Conditions for an energy difference from 2-RDM bounds: 5 electrons in 6 orbitals of BeS⁺ at 1.84 Å

BeS⁺, with its nuclei 1.84 Å apart along z. We keep 5 electrons in 6 localized ROHF/cc-pVTZ orbitals of the doublet, and freeze the other 14. Filled in the mean field: 1 = sp(S), 2 = πx(Be–S). Half filled: 3 = py(S). Empty: 4 = πx*(Be–S), 5 = outer hybrid(S), 6 = outer dxy(S). Outer orbitals lie beyond the valence shells.

H = Σ h_pq E_pq + ½ Σ (pq|rs)(E_pq E_rs − δ_qr E_ps), where E_pq = a_p†a_q + b_p†b_q, and a and b annihilate up and down electrons. Our bounds are for this finite model, defined by these rounded integrals, with h_pq = h_qp, (pq|rs) = (qp|rs) = (rs|pq) and all others zero. All energies are in millihartree.
h11 = −2645, h22 = −2225, h33 = −2264, h44 = −1402, h55 = −1321, h66 = −1688, h24 = 267, h25 = −267, h45 = 80
(11|11) = 569, (11|22) = 423, (11|33) = 436, (11|44) = 251, (11|55) = 354, (11|66) = 470, (22|22) = 437, (22|33) = 401, (22|44) = 287, (22|55) = 351, (22|66) = 435, (33|33) = 460, (33|44) = 269, (33|55) = 332, (33|66) = 447, (44|44) = 345, (44|55) = 232, (44|66) = 263, (55|55) = 320, (55|66) = 356, (66|66) = 488
(12|12) = 62, (13|13) = 66, (14|14) = 21, (15|15) = 14, (16|16) = 41, (23|23) = 23, (24|24) = 49, (25|25) = 53, (26|26) = 69, (34|34) = 5, (35|35) = 8, (36|36) = 71, (45|45) = 12, (46|46) = 12, (56|56) = 19
(11|24) = −92, (11|25) = 65, (11|45) = −32, (22|24) = −62, (22|25) = 75, (22|45) = −33, (33|24) = −56, (33|25) = 75, (33|45) = −31, (44|24) = 29, (44|25) = 37, (44|45) = 2, (55|24) = −52, (55|25) = 40, (55|45) = −22, (66|24) = −80, (66|25) = 75, (66|45) = −36
(12|14) = −33, (12|15) = 8, (12|36) = 54, (13|26) = 55, (13|46) = −24, (13|56) = 16, (14|15) = −4, (14|36) = −31, (15|36) = 10, (16|23) = 26, (16|34) = −11, (16|35) = 8, (23|34) = −7, (23|35) = 8, (24|25) = −18, (24|45) = 15, (25|45) = −18, (26|46) = −27, (26|56) = 19, (34|35) = −3, (46|56) = −8

Let Δ be the energy of the lowest triplet with 6 electrons less that of the lowest doublet with 5, which is the energy of attaching an electron within these orbitals. The difference of two lower bounds only estimates Δ. A rigorous window takes each lower bound against the other state's upper bound, so its width is the sum of the two gaps. Which conditions narrow it? The variational 2-RDM (two-electron reduced density matrix) lower bound, or bootstrap, is a semidefinite program. Its unknowns are the one- and two-body moments (expectation values), and it minimizes ⟨H⟩ under conditions that the true state meets. The moments that it finds, the minimizer, need not be those of any state. They can be taken real, and averaged over spin rotations and the changes of orbitals' signs that leave H unchanged. For an open shell, averaging over rotations makes the program smaller but the bound weaker. We start with the sum rules ⟨N⟩ = 5, ⟨E_pq N⟩ = 5⟨E_pq⟩ and ⟨S²⟩ = ¾ for the doublet, or ⟨N⟩ = 6, ⟨E_pq N⟩ = 6⟨E_pq⟩ and ⟨S²⟩ = 2 for the triplet, and with ⟨O†O⟩ ≥ 0 for every O that removes two electrons (the P condition), adds two (Q) or moves one (G). At each step we try further conditions, going on to larger ones, up to a limit, if none gains much. We shortlist them by their results, and from that list keep for both states the cheapest that narrows the window at least two thirds as much as the best. Where a cost differs between the states we give the larger.

For orbital 1, say, α1 = a1†a1, β1 = b1†b1, α1′ = 1 − α1, n1 = E11, m1 = 2 − n1, q1 = n1 − 1, S1 is its spin, and z1, s1 and d1 project on zero, single and double occupation. Numbers are computed in floating point unless they are called proved. Proved bounds are rounded outwards. Unproved energies and gains can be off by 1 in their last digit, as we round them so that they add up. Working uses the printed numbers, an expectation value given without working uses the unrounded moments, and a 0 may be a small number rounded.

The upper bounds come from trial states. Their main configurations are given as the number of electrons in each orbital, with their weights rounded down.
With 5 electrons, the lowest doublet eigenvector is at −7862.140, with 221000 98.1%, 201200 0.49%, 112001 0.48%, 211100 0.26%, 201002 0.20%, 120101 0.12%.
With 6 electrons, the lowest triplet eigenvector is at −8006.640, with 212100 97.6%, 212010 1.2%, 121101 0.44%, 210102 0.24%, 202110 0.11%, 111201 0.09%.
They put Δ at −144.500.

Step 1. P, Q and G leave gaps of 7.995 and 7.849. So the difference of the two lower bounds has an error of +0.146, and the window on Δ has width 15.844.

We look at the doublet. We show a few of the moments, rounded, in units of 10⁻⁴. We mostly pick ones that differ a lot from the trial state's, or that a test below depends on.
moment | meaning | trial state | minimizer
d6 | outer dxy(S) doubly occupied | 26 | 78
q3 | excess electrons in py(S) | 35 | 940
s3 | py(S) singly occupied | 9937 | 9052
S1·S6 | spin correlation of sp(S) and outer dxy(S) | 15 | 14
S2·S6 | spin correlation of πx(Be–S) and outer dxy(S) | −23 | −28
E41E63 | electrons from sp(S) to πx*(Be–S) and from py(S) to outer dxy(S) | 463 | 1051
E61E32 | electrons from sp(S) to outer dxy(S) and from πx(Be–S) to py(S) | −30 | −285
Against the trial state, the minimizer changes the terms of H that move no electrons by +9.41. Among the others, it saves most on moving two electrons from sp(S) and πx(Be–S) to py(S) and outer dxy(S) (−3.88), then two electrons from sp(S) and py(S) to πx*(Be–S) and outer dxy(S) (−3.31), then a pair from py(S) to outer dxy(S) (−2.42).

To find the numbered tests, we scan thousands of simple inequalities at the minimizer, and pick a few that it breaks, favouring short ones with a large estimated gain.

(1) W = S2·S6 − 2 S1·S6 vanishes unless outer dxy(S) has an unpaired electron. If only orbital 2 has one too, W ≥ −¾, and if only 1 has, W ≥ −½. If both have, W is −¼ in the quartet and ¼ ± ½√7 in the doublets. So, rounding down, W ≥ −(9/8) s6.
⟨(9/8) s6 + S2·S6 − 2 S1·S6⟩ = (9/8)(5) + (−28) − 2(14) ≈ −50, which is impossible. The trial state gives 16.9.

(2) An odd number of electrons in sp(S) leaves a net spin. With Y = m1 − 1 and T = S1 − 2 S6, Y + 2Tz is odd, so its square is at least 1, and averaging over rotations gives 3Y² + 4T² ≥ 3.
⟨Y²⟩ = ⟨1 − m1 + 2 z1⟩ = 10000 − 161 + 2(35) = 9909
⟨T²⟩ = ⟨¾ s1 + 3 s6 − 4 S1·S6⟩ = ¾(92) + 3(5) − 4(14) = 28
⟨3Y² + 4T² − 3⟩ = 3(9909) + 4(28) − 30000 = −161, which is impossible. The trial state gives 507.

We look at the triplet.
moment | meaning | trial state | minimizer
q2 | excess electrons in πx(Be–S) | 37 | 4429
s2 | πx(Be–S) singly occupied | 9939 | 5484
q2q4 | excess electrons in πx(Be–S) times excess electrons in πx*(Be–S) | −1 | −288
E62² | a pair from πx(Be–S) to outer dxy(S) | 0 | −670
E31E62 | electrons from sp(S) to py(S) and from πx(Be–S) to outer dxy(S) | −22 | −546
Against the trial state, the minimizer changes the terms of H that move no electrons by +18.77. Among the others, it saves most on moving two electrons from sp(S) and πx(Be–S) to py(S) and outer dxy(S) (−6.33), then a pair from πx(Be–S) to outer dxy(S) (−4.62), then a pair from πx(Be–S) to outer hybrid(S) (−4.17).

(3) X = q2 + q4 + n5, the electrons in πx(Be–S), πx*(Be–S) and outer hybrid(S) less 2, takes integer values, so X² ≥ X.
⟨X⟩ = ⟨q2 + q4 + n5⟩ = 4429 + (−249) + 269 = 4449
⟨X²⟩ = ⟨2 + n5 − s2 − s4 + 2 d5 + 2 q2q4 + 2 q2n5 + 2 q4n5⟩ = 20000 + 269 − 5484 − 9662 + 2(41) + 2(−288) + 2(−39) + 2(−135) = 4281
⟨½X(X − 1)⟩ = ½(4281) − ½(4449) = −84, which is impossible. The trial state gives 4.5.

Erdahl's T1 condition is ⟨O†O + OO†⟩ ≥ 0 for any sum O of products of three annihilators. The three-body terms cancel. T2 is like T1, but for products of a creator followed by two annihilators. Braces limit O to some orbitals. Three sets in braces give the orbitals for each of O's three factors. Doublet or quartet limits O to that spin. We can ask that a few orbitals have a positive reduced density matrix, with only the electron numbers and spins that the other orbitals can complete. Its higher moments are new unknowns, shared with any other condition on those orbitals.
A condition's cost is its number of Lagrange multipliers: one for an equation or inequality, and r(r + 1)/2 for each spin block with r rows, which makes 2034 for P, Q and G. Its gain is the rise in the bound when we add it and solve again.
To search for good orbitals for a type of condition, we estimate the gains of many choices for one state, solve with up to three of the most promising, and list the best for that state. Other candidates may just take the orbitals of a numbered test. In all we solve with 18 conditions, and list 10.
condition | cost | doublet's gain | triplet's gain | error | width
density matrix of {1,6} | 15 | 0.323 | 0.244 | +0.067 | 15.277
(3) for every choice of orbitals | 20 | 0.000 | 0.252 | +0.398 | 15.592
(2) for every choice of orbitals | 30 | 0.209 | 0.149 | +0.086 | 15.486
quartet T2 on {1,2,6} | 45 | 0.338 | 0.000 | −0.192 | 15.506
density matrix of {1,2,6} | 104 | 1.385 | 0.531 | −0.708 | 13.928
(1) for every choice of orbitals | 120 | 0.550 | 0.288 | −0.116 | 15.006
T2 on {2,3,6}†{6}{1,3,4} | 216 | 1.974 | 0.673 | −1.155 | 13.197
T1 on {1,2,3,6} | 220 | 2.021 | 1.531 | −0.344 | 12.292
T1 on {4,6}{1,2,3}{1,2,4} | 370 | 2.465 | 1.075 | −1.244 | 12.304
T2 on {2,3,4,6}†{6}{1,2,3} | 378 | 1.767 | 1.612 | −0.009 | 12.465
We keep T2 on {2,3,6}†{6}{1,3,4}, and the gaps become 6.021 and 7.176. The window is narrower, but the two errors cancel less well than before.

Step 2. The triplet has the larger gap.
moment | meaning | trial state | minimizer
q2 | excess electrons in πx(Be–S) | 37 | 4101
q4 | excess electrons in πx*(Be–S) | −121 | −274
s2 | πx(Be–S) singly occupied | 9939 | 5820
q2m3 | excess electrons in πx(Be–S) times holes in py(S) | 50 | 3830
E31E62 | electrons from sp(S) to py(S) and from πx(Be–S) to outer dxy(S) | −22 | −479

The negative eigenvalues of the whole T1 matrix, over spin orbitals, add up to −1102 in those units, with most weight on products of the orbitals 136 (12%), 236 (11%), 336 (8%) and 226 (7%). Those of T2 add up to −2616, led by 6†16 (6%), 6†35 (5%), 6†44 (5%) and 6†36 (4%).

(4) An orbital that is empty or doubly occupied acts as a spin ½ (Anderson's pseudospin), which adding a pair flips. W = ¼[(n4 − 1)(n6 − 1) − (E46² + E64²)] is a product of the pseudospins of πx*(Be–S) and outer dxy(S). It is ¼ or −¾ if neither is singly occupied, and otherwise 0. So W ≤ ¼(1 − s4).
⟨¼(1 − s4) − W⟩ = ⟨¼ + ¼ q4 − ¼ s4 − ¼ q4n6 + ½ E64²⟩ = 2500 + ¼(−274) − ¼(9643) − ¼(107) + ½(−16) = −14, which is impossible. The trial state gives 3.2. Mixing in 14/17.2 ≈ 81% of the trial state would repair it, so alone it can close at most that much of the gap.

(5) This tests the spins and occupations of πx(Be–S), py(S) and outer dxy(S) with the T1 operators u = a2b3a6 and v = b2a3a6, writing (u,v) for ⟨u†v + vu†⟩.
(u,u) = ⟨α2β3α6 + α2′β3′α6′⟩ = ⟨¼ m3 + ¼ n6 − ¼ q2m3 + ¼ q2n6 − ¼ m3n6 − ⅓ S2·S3 + ⅓ S2·S6 − ⅓ S3·S6⟩ = ¼(4170) + ¼(204) − ¼(3830) + ¼(−66) − ¼(327) − ⅓(82) + ⅓(12) − ⅓(−9) ≈ 17.4
(v,v) = ⟨β2α3α6 + β2′α3′α6′⟩ = ⟨¼ m3 + ¼ n6 − ¼ q2m3 + ¼ q2n6 − ¼ m3n6 − ⅓ S2·S3 − ⅓ S2·S6 + ⅓ S3·S6⟩ = ¼(4170) + ¼(204) − ¼(3830) + ¼(−66) − ¼(327) − ⅓(82) − ⅓(12) + ⅓(−9) ≈ 3.4
(u,v) = ⟨−a2†b3†b2a3⟩ = ⟨⅔ S2·S3⟩ = ⅔(82) ≈ 55
For O = u − v, (O,O) = 17.4 + 3.4 − 2(55) ≈ −89, which is impossible. The trial state gives 35. So alone it can close at most 89/124 ≈ 72% of the gap.

We solve with 16 conditions, and list 9.
condition | cost | doublet's gain | triplet's gain | error | width
(4) alone | 1 | 0.000 | 0.060 | −1.095 | 13.137
(5) alone | 1 | 0.000 | 0.569 | −0.586 | 12.628
(4) for every choice of orbitals | 30 | 0.000 | 0.060 | −1.095 | 13.137
T2 on {6}†{2,4}{2,4,6} | 42 | 0.000 | 0.629 | −0.526 | 12.568
quartet T2 on {1,2,3} | 45 | 0.000 | 0.000 | −1.155 | 13.197
density matrix of {2,3,6} | 104 | 0.052 | 0.870 | −0.337 | 12.275
T1 on {1,2,3,6} | 220 | 1.351 | 1.974 | −0.532 | 9.872
doublet T2 on {1,6}†{2,3,4}{3,4,5} | 406 | 0.480 | 1.403 | −0.232 | 11.314
doublet T2 on {4,6}†{2,4,6}{1,2,4,6} | 465 | 0.534 | 0.630 | −1.059 | 12.033
We keep T1 on {1,2,3,6}, and the gaps become 4.670 and 5.202.

Step 3. The triplet has the larger gap.
moment | meaning | trial state | minimizer
q2 | excess electrons in πx(Be–S) | 37 | 4490
s2 | πx(Be–S) singly occupied | 9939 | 5426
m1n6 | holes in sp(S) times electrons in outer dxy(S) | 77 | 172
S3·S4 | spin correlation of py(S) and πx*(Be–S) | −4 | 1128
E31E62 | electrons from sp(S) to py(S) and from πx(Be–S) to outer dxy(S) | −22 | −523

(6) This tests the amplitude for moving an electron from πx(Be–S) to πx*(Be–S) with the T2 operators u = E41a6, v = E21a6 and w = E43a5.
(u,u) = ⟨½ m1 + ½ n6 + ½ m1q4 − ½ m1n6 − ½ q4n6 − 2 S1·S4⟩ = ½(118) + ½(175) + ½(6) − ½(172) − ½(9) − 2(21) = 17
(v,v) = ⟨½ m1 + ½ n6 + ½ m1q2 − ½ m1n6 − ½ q2n6 − 2 S1·S2⟩ = ½(118) + ½(175) + ½(−27) − ½(172) − ½(−42) − 2(5) = 58
(w,w) = ⟨½ m3 + ½ n5 + ½ m3q4 − ½ m3n5 − ½ q4n5 − 2 S3·S4⟩ = ½(4601) + ½(241) + ½(−27) − ½(184) − ½(−126) − 2(1128) = 122.5
(u,v) = ⟨−½ E42n6 + E41E12⟩ = −½(55) + (−18) = −45.5
(u,w) = ⟨½ E13E65⟩ = ½(−62) = −31
(v,w) = 0
For O = 4u + 2v + w, (O,O) = 16(17) + 4(58) + 122.5 + 16(−45.5) + 8(−31) + 4(0) = −349.5, which is impossible. The trial state gives 860.

We solve with 20 conditions, and list 10.
condition | cost | doublet's gain | triplet's gain | error | width
T1 on {2,4,5} | 37 | 0.000 | 0.165 | −0.367 | 9.707
T1 on {3}{2,4}{2,4,5} | 42 | 0.473 | 0.106 | −0.899 | 9.293
density matrix of {2,4,5} | 104 | 0.079 | 0.707 | +0.096 | 9.086
doublet T2 on {2,4,5,6}†{6}{1,3} | 136 | 0.000 | 0.105 | −0.427 | 9.767
T2 on {2,4}†{1,3}{5,6} | 172 | 0.000 | 0.106 | −0.426 | 9.766
T2 on {2,4,5}†{4,5}{2,4,5} | 345 | 0.051 | 0.310 | −0.273 | 9.511
T1 on {1,3}{2,6}{2,4,5,6} | 355 | 0.930 | 0.936 | −0.526 | 8.006
T1 on {1,2,3,4,6} | 875 | 1.287 | 0.861 | −0.958 | 7.724
doublet T2 on {4,5}†{1,3,4}{2,4,5,6} | 1081 | 0.158 | 0.621 | −0.069 | 9.093
T1 on {1,6}{2,3,5,6}{2,3,4,5,6} | 1082 | 0.758 | 1.912 | +0.622 | 7.202
We keep T1 on {1,3}{2,6}{2,4,5,6}, and the gaps become 3.740 and 4.266.

Step 4. The triplet has the larger gap.
moment | meaning | trial state | minimizer
d6 | outer dxy(S) doubly occupied | 30 | 63
q2 | excess electrons in πx(Be–S) | 37 | 4578
s2 | πx(Be–S) singly occupied | 9939 | 5346
m1n6 | holes in sp(S) times electrons in outer dxy(S) | 77 | 159
E31E62 | electrons from sp(S) to py(S) and from πx(Be–S) to outer dxy(S) | −22 | −555

(7) This tests the amplitude for moving an electron from πx(Be–S) to πx*(Be–S) with the T2 operators u = E41a6, v = E21a6 and w = E63a6.
(u,u) = ⟨½ m1 + ½ n6 + ½ m1q4 − ½ m1n6 − ½ q4n6 − 2 S1·S4⟩ = ½(126) + ½(157) + ½(5) − ½(159) − ½(35) − 2(22) = 3
(v,v) = ⟨½ m1 + ½ n6 + ½ m1q2 − ½ m1n6 − ½ q2n6 − 2 S1·S2⟩ = ½(126) + ½(157) + ½(6) − ½(159) − ½(−36) − 2(−12) = 107
(w,w) = ⟨n6 − d6 − 2 S3·S6⟩ = 157 − 63 − 2(−18) = 130
(u,v) = ⟨−½ E42n6 + E41E12⟩ = −½(20) + (−26) = −36
(u,w) = ⟨E63E14⟩ = −27
(v,w) = ⟨E12E63⟩ = −3
For O = 4u + v + w, (O,O) = 16(3) + 107 + 130 + 8(−36) + 8(−27) + 2(−3) = −225, which is impossible. The trial state gives 711. So alone it can close at most 225/936 ≈ 24% of the gap.

(8) The spin of πx*(Be–S) can couple to outer dxy(S) only while that holds one electron, and S4·S6 is −¾ in a singlet and ¼ in a triplet. So S4·S6 ≤ ¼ s6.
⟨¼ s6 − S4·S6⟩ = ¼(32) − 10 = −2, which is impossible. The trial state gives 6.8.

T2′ extends T2 by letting each of its two squares add its own single annihilators, on any of the same orbitals, to O.
We solve with 20 conditions, and list 10.
condition | cost | doublet's gain | triplet's gain | error | width
(7) alone | 1 | 0.000 | 0.033 | −0.493 | 7.973
(8) for every choice of orbitals | 30 | 0.005 | 0.026 | −0.505 | 7.975
density matrix of {2,4,5} | 104 | 0.144 | 0.637 | −0.033 | 7.225
T1 on {2,3,4,5} | 220 | 0.114 | 0.314 | −0.326 | 7.578
T2 on {2,4,5,6}†{2,4}{2,4,5} | 606 | 0.087 | 0.317 | −0.296 | 7.602
T1 on {1,6}{2,3,4,5}{2,3,4,5} | 606 | 0.652 | 0.905 | −0.273 | 6.449
T2 on {2,4,6}†{1,3}{2,4,6} | 837 | 0.427 | 0.139 | −0.814 | 7.440
T2 on {2,4,5,6}†{2,4,6}{2,4,5,6} | 2130 | 0.327 | 0.488 | −0.365 | 7.191
all of T1 | 2695 | 1.178 | 1.608 | −0.096 | 5.220
T2′ on {2,4,5,6} | 2928 | 0.404 | 0.645 | −0.285 | 6.957
We keep all of T1, and the gaps become 2.562 and 2.658.

Step 5. The triplet has the larger gap.
moment | meaning | trial state | minimizer
d6 | outer dxy(S) doubly occupied | 30 | 52
q2 | excess electrons in πx(Be–S) | 37 | 3111
s2 | πx(Be–S) singly occupied | 9939 | 6834
S4·S6 | spin correlation of πx*(Be–S) and outer dxy(S) | 7 | 10
E31E62 | electrons from sp(S) to py(S) and from πx(Be–S) to outer dxy(S) | −22 | −361

(9) W = S3·S6 − 3 S4·S6 vanishes unless outer dxy(S) has an unpaired electron. If only orbital 3 has one too, W ≥ −¾, and if only 4 has, W ≥ −¾. If both have, W is −½ in the quartet and ½ ± ½√13 in the doublets. So, rounding down, W ≥ −(11/8) s6.
⟨(11/8) s6 + S3·S6 − 3 S4·S6⟩ = (11/8)(28) + (−20) − 3(10) = −11.5, which is impossible. The trial state gives 28.8.

We solve with 10 conditions, and list 5.
condition | cost | doublet's gain | triplet's gain | error | width
(9) for every choice of orbitals | 120 | 0.023 | 0.046 | −0.073 | 5.151
T2 on {4,5,6}†{2,4}{4,5,6} | 681 | 0.040 | 0.128 | −0.008 | 5.052
density matrix of {1,2,3,6} | 846 | 1.266 | 1.176 | −0.186 | 2.778
T1 on {1,2,3,4,5} | 875 | 0.000 | 0.000 | −0.096 | 5.220
T2 on {4,5,6}†{1,2,4,6}{2,4,5,6} | 2880 | 0.155 | 0.148 | −0.103 | 4.917
We keep the density matrix of {1,2,3,6}, and the gaps become 1.296 and 1.482. The window is narrower, but the two errors cancel less well than before.

Step 6. The triplet has the larger gap.
moment | meaning | trial state | minimizer
m3 | holes in py(S) | 112 | 2797
q2 | excess electrons in πx(Be–S) | 37 | 2673
s2 | πx(Be–S) singly occupied | 9939 | 7279
E62² | a pair from πx(Be–S) to outer dxy(S) | 0 | −318
E31E62 | electrons from sp(S) to py(S) and from πx(Be–S) to outer dxy(S) | −22 | −245

We solve with 5 conditions, and list 2.
condition | cost | doublet's gain | triplet's gain | error | width
quartet T2 on {2,4,5,6} | 300 | 0.037 | 0.045 | −0.178 | 2.696
density matrix of {2,4,5,6} | 846 | 0.144 | 0.687 | +0.357 | 1.947
We keep the density matrix of {2,4,5,6}, and the gaps become 1.152 and 0.795. The window is narrower, but the two errors cancel less well than before.

For comparison, P, Q and G would leave 3.402 and 3.489 with all of T1 at a cost of 2695, or 0.121 and 1.249 with all of T2′ at a cost of 30201.

For the member of the multiplet with Sz = S, which S₊ annihilates, instead of the average over rotations, P, Q and G alone would cost 5772 and leave an energy gap of 2.764 for the doublet and 1.188 for the triplet.

For the conditions that we kept, the Lagrange multipliers write H as a constant plus terms with nonnegative expectation values (a sum-of-squares certificate, too long to print). Rounding them and the trial states, checking in exact arithmetic and rounding the result outwards proves −7863.293 ≤ E(doublet) ≤ −7862.139 and −8007.435 ≤ E(triplet) ≤ −8006.639.
So −145.296 ≤ Δ ≤ −143.346.